Weighted cluster bounds for the attractive Hubbard model on a chain with triangles, four-rings and three sites per cell at n = 1

Spin-½ electrons move on an infinite one-dimensional lattice with sites A, B and C in each cell. Each cell's bonds, with the far end's cell offset in brackets, are of three types:
  α: A–B, B–C
  β: A–C
  γ: B–A(1), C–B(1)
Coordination numbers are 3 for A and C, and 4 for B.

  H = −Σ_bonds t T_ij + Σ_sites U d_i,

with T_ij = Σ_σ (c†_iσ c_jσ + h.c.), n_i = n_i↑ + n_i↓ and d_i = n_i↑ n_i↓. Here t = 1 and U = −2. There is n = 1 electron per site, and e is the ground-state energy per site. How well do clusters of 2 to 8 sites, and stars, bound e from below?

Bounds are rounded outwards (lower ones down, upper ones up), and levels are rounded down unless marked “about”. Unless stated otherwise, gaps and percentages come from the printed numbers.

Single bonds. Sharing each site's terms equally among its bonds writes H − μ Σ n_i, with μ = −1, as a sum of two-site operators h.
  α, 2 per cell (1 = A, 2 = B): h = −T_12 − (2/3) d_1 − 0.5 d_2 + (1/3) n_1 + 0.25 n_2. With N = 0 to 4 electrons the lowest levels are 0, 7/24 − (1/24)√577 ≥ −0.7093, 7/24 − (1/24)√2353 ≥ −1.7295, 7/24 − (1/24)√577 ≥ −0.7093 and 0.
  β, 1 per cell (1 = A, 2 = C): h = −T_12 − (2/3)(d_1 + d_2) + (1/3)(n_1 + n_2). The levels are 0, −2/3, 1/3 − (1/3)√37 ≥ −1.6943, −2/3 and 0.
  γ, 2 per cell (1 = B, 2 = A): h = −T_12 − 0.5 d_1 − (2/3) d_2 + 0.25 n_1 + (1/3) n_2. The levels are 0, 7/24 − (1/24)√577 ≥ −0.7093, 7/24 − (1/24)√2353 ≥ −1.7295, 7/24 − (1/24)√577 ≥ −0.7093 and 0.
A cell has ⟨Σ n_i⟩ = 3, so e ≥ [2 × (−1.7295) − 1.6943 + 2 × (−1.7295) − 1 × 3]/3 ≥ −3.8708.

Stars. Give each site its own terms, with μ = −1, and half of each of its bonds. Its neighbours then enter through a single orbital 2, with hopping ½√(Σt²).
  A and C: Σt² = 3 × 1², so h = −√0.75 T_12 − 2 d_1 + n_1, with lowest levels 0, −0.5, 0.5 − 0.5√13 ≥ −1.3028, −0.5 and 0 for N = 0 to 4.
  B: Σt² = 4 × 1², so h = −T_12 − 2 d_1 + n_1, with lowest levels 0, 0.5 − 0.5√5 ≥ −0.6181, 0.5 − 0.5√17 ≥ −1.5616, 0.5 − 0.5√5 ≥ −0.6181 and 0 for N = 0 to 4.
So e ≥ [2 × (−1.3028) − 1.5616 − 1 × 3]/3 ≥ −2.3891.

Upper bounds come from trial states. Uncorrelated sites, filled at random so as to minimize just the on-site terms, have energy −1. A BCS state (on-site pair amplitudes up to 0.16) gives e ≤ −2.0479. Matrix-product states of bond dimension 16, 40 and 100 give e ≤ −2.0561, −2.0855 and −2.0927. A gap is the distance from a lower bound to −2.0927, relative to the energy −1 + 2.0927 = 1.0927 gained over the uncorrelated sites.

Anderson's clusters. Averaging a ground state over the lattice's symmetries keeps its energy and gives equivalent terms equal means. The equivalent sites are A ~ C. So if a cluster operator h has the same total coefficient, for each type of term, as one cell of H − μ Σ n_i, then 3e − 3μ = ⟨h⟩, which is at least the lowest level λ of h over all sectors of particle number and Sᶻ. Each bound has its own best μ, and a cluster's means refer to a mixture of the lowest states of h with the right density. Several clusters (I, II, …) may share h, and then their λ add. In equal sharing, each of them counts once for every symmetric copy that it has per cell. The table gives the lower bound on e when each total is shared equally, and when the shares are optimized. Sites are named by position, so B1 is site B of cell 1.
row | sites | shape | bonds | largest sector | equal weights | optimized | gap | seconds
(a) | A0 B0 C0; B0 C0 A1 | triangle; path | 2α 1β; 1α 1γ | 9 | −3.0312 | −2.7990 | 65% | 0.1
(b) | A0 B0 C0; A0 C0 B1 | triangle; path | 2α 1β; 1β 1γ | 9 | −3.1083 | −2.8584 | 70% | 0.1
(c) | A0 B0 C0 A1 | triangle, one dangling site | 2α 1β 1γ | 36 | −2.7710 | −2.7197 | 57% | <0.1
(d) | A0 B0 C0 B1 | triangle, one dangling site | 2α 1β 1γ | 36 | −2.7717 | −2.5145 | 39% | <0.1
(e) | A0 B0 C0 A1 B1 | triangle, 4-ring | 3α 1β 2γ | 100 | −2.3762 | −2.3065 | 20% | 0.2
(f) | B0 A1 B1 C1 B2 | triangle, two dangling sites | 2α 1β 2γ | 100 | −2.5226 | −2.4962 | 37% | 0.1
(g) | A0 B0 C0 A1 B1 C1 | two triangles, 4-ring | 4α 2β 2γ | 400 | −2.4188 | −2.2537 | 15% | 0.4
(h) | A0 B0 C0 A1 B1 C1 A2 | two triangles, 4-ring, one dangling site | 4α 2β 3γ | 1225 | −2.3106 | −2.2152 | 11% | 2
(i) | C0 A1 B1 C1 A2 B2 C2 A3 | two triangles, 4-ring, two dangling sites | 4α 2β 4γ | 4900 | −2.3343 | −2.2029 | 10% | 8
With equal weights (g) and (i) each lose to some smaller cluster. Optimized, (e) with 5 sites beats every equal-weight row.

Number the sites as listed, from 1. Row (a) has bonds α 12 23, β 13 in I and α 12, γ 13 in II. Its optimized weights, at μ = −0.04, round to
  h on I = −1.29(T_12 + T_23)/2 − T_13 − 1.69(d_1 + d_3)/2 + 0.09 d_2 − 0.79(n_1 + n_3)/2 − 0.49 n_2.
  h on II = −0.71 T_12 − 2 T_13 + 0.04 d_2 − 2.35 d_3 − 2.09 d_1 + 0.01 n_2 + 0.86 n_3 + 0.53 n_1.
With 0, 1, 2, … electrons the lowest levels are about 0.00, −1.96, −4.179, −4.183, −4.186, −4.14, −4.160 on I; 0.00, −1.50, −4.091, −4.094, −4.097, −2.42, −1.60 on II. The proved minima give e ≥ [−4.1865 − 4.0973 − 0.04 × 3]/3 ≥ −2.8013. A separate certificate, not shown, has less rounded coefficients, and its own minima over all particle numbers give −2.7990.

Row (e) has bonds α 12 23 45, β 13, γ 24 35. Its optimized weights, at μ = −1.25, round to
  h = −0.49 T_12 − 1.05 T_23 − 0.46 T_45 − T_13 − 0.72 T_24 − 1.28 T_35 − 0.48 d_1 − 3.47 d_3 − 0.05 d_4 − 1.68 d_2 − 0.32 d_5 + 0.36 n_1 + 1.8 n_3 + 0.34 n_4 + 0.84 n_2 + 0.41 n_5.
The levels are about 0.00, −1.28, −3.129, −3.09, −3.170, −3.09, −3.169, −2.34, −1.66, 0.14, 1.50. The proved minimum gives e ≥ [−3.1701 − 1.25 × 3]/3 = −2.3067. A separate certificate with less rounded coefficients gives −2.3065.

Row (g) has bonds α 12 23 45 56, β 13 46, γ 24 35. Its optimized weights, at μ = −1.07, round to
  h = −0.31(T_12 + T_56)/2 − 1.69(T_23 + T_45)/2 − (T_13 + T_46)/2 − 2(T_24 + T_35)/2 − 0.17(d_1 + d_6)/2 − 3.83(d_3 + d_4)/2 − 2(d_2 + d_5)/2 − 0.04(n_1 + n_6)/2 + 2.18(n_3 + n_4)/2 + 1.07(n_2 + n_5)/2.
The levels are about 0.00, −1.22, −2.80, −3.10, −3.514, −3.46, −3.551, −3.519, −3.538, −2.89, −2.52, −0.83, 0.42. The proved minimum gives e ≥ [−3.5513 − 1.07 × 3]/3 ≥ −2.2538. A separate certificate with less rounded coefficients gives −2.2537.

Row (h) has bonds α 12 23 45 56, β 13 46, γ 24 35 57. In its certificate, at μ = −0.83, h is the sum over rows of the coefficient times the average of the operators.
operators | equal share | mean at equal shares (uncertified) | optimized coefficient, rounded
T_ij on α bonds, total −2:
  T_12 | 1/4 | 1.05 | −0.23
  T_23 | 1/4 | 0.56 | −0.67
  T_45 | 1/4 | 0.38 | −0.8
  T_56 | 1/4 | 0.90 | −0.3
T_ij on β bonds, total −1:
  T_13 | 1/2 | 1.32 | −0.47
  T_46 | 1/2 | 1.22 | −0.53
T_ij on γ bonds, total −2:
  T_24 | 1/3 | 1.23 | −0.76
  T_35 | 1/3 | 0.93 | −0.97
  T_57 | 1/3 | 1.33 | −0.27
d_i on A and C, total −4:
  d_1 | 1/5 | 0.17 | −0.23
  d_3 | 1/5 | 0.32 | −1.8
  d_4 | 1/5 | 0.37 | −1.79
  d_6 | 1/5 | 0.27 | −0.26
  d_7 | 1/5 | 0.43 | 0.08
d_i on B, total −2:
  d_2 | 1/2 | 0.34 | −0.45
  d_5 | 1/2 | 0.31 | −1.55
n_i on A and C, total 1.66:
  n_1 | 1/5 | 0.68 | −0.04
  n_3 | 1/5 | 1.03 | 0.83
  n_4 | 1/5 | 1.13 | 0.93
  n_6 | 1/5 | 0.89 | 0.05
  n_7 | 1/5 | 1.16 | −0.11
n_i on B, total 0.83:
  n_2 | 1/2 | 1.06 | 0.2
  n_5 | 1/2 | 1.03 | 0.63
The levels are about 0.00, −1.22, −2.79, −3.18, −3.70, −3.91, −4.159, −4.151, −4.152, −4.127, −4.10, −3.57, −3.25, −1.93, −1.02. The proved minimum gives e ≥ [−4.1594 − 0.83 × 3]/3 ≥ −2.2165. A separate certificate with less rounded coefficients gives −2.2152. Equal weights let ⟨T_12⟩ exceed ⟨T_45⟩ by 0.67, and the optimum brings both to about 0.63.

Reweighting (h) gains 0.0954, or 44% of its gap at equal weights. By the unrounded bounds of separate runs, reweighting only T_ij gives 56% of that gain, only n_i gives 17% and only d_i gives 15%. Reweighting all but T_ij gives 28%, all but n_i gives 66% and all but d_i gives 65%.

The gap 0.1225 of (h) splits among the terms of H by the difference of their uncertified means:
term | coefficient per site | mean in the bound | in the best trial state | part of the gap
T_ij on α bonds | −2/3 | 0.6265 | 0.7436 | −0.078
T_ij on β bonds | −1/3 | 1.2330 | 1.1884 | 0.015
T_ij on γ bonds | −2/3 | 1.1400 | 0.8617 | 0.186
d_i on A and C | −4/3 | 0.2786 | 0.2616 | 0.023
d_i on B | −2/3 | 0.3826 | 0.4166 | −0.023

Result: −2.2029 ≤ e ≤ −2.0927, a gap of 10%. The lower bound comes from row (i), by a separate certificate that is not shown. The best mean-field energy found, −2.0479, is too high by 0.0448 to 0.1550.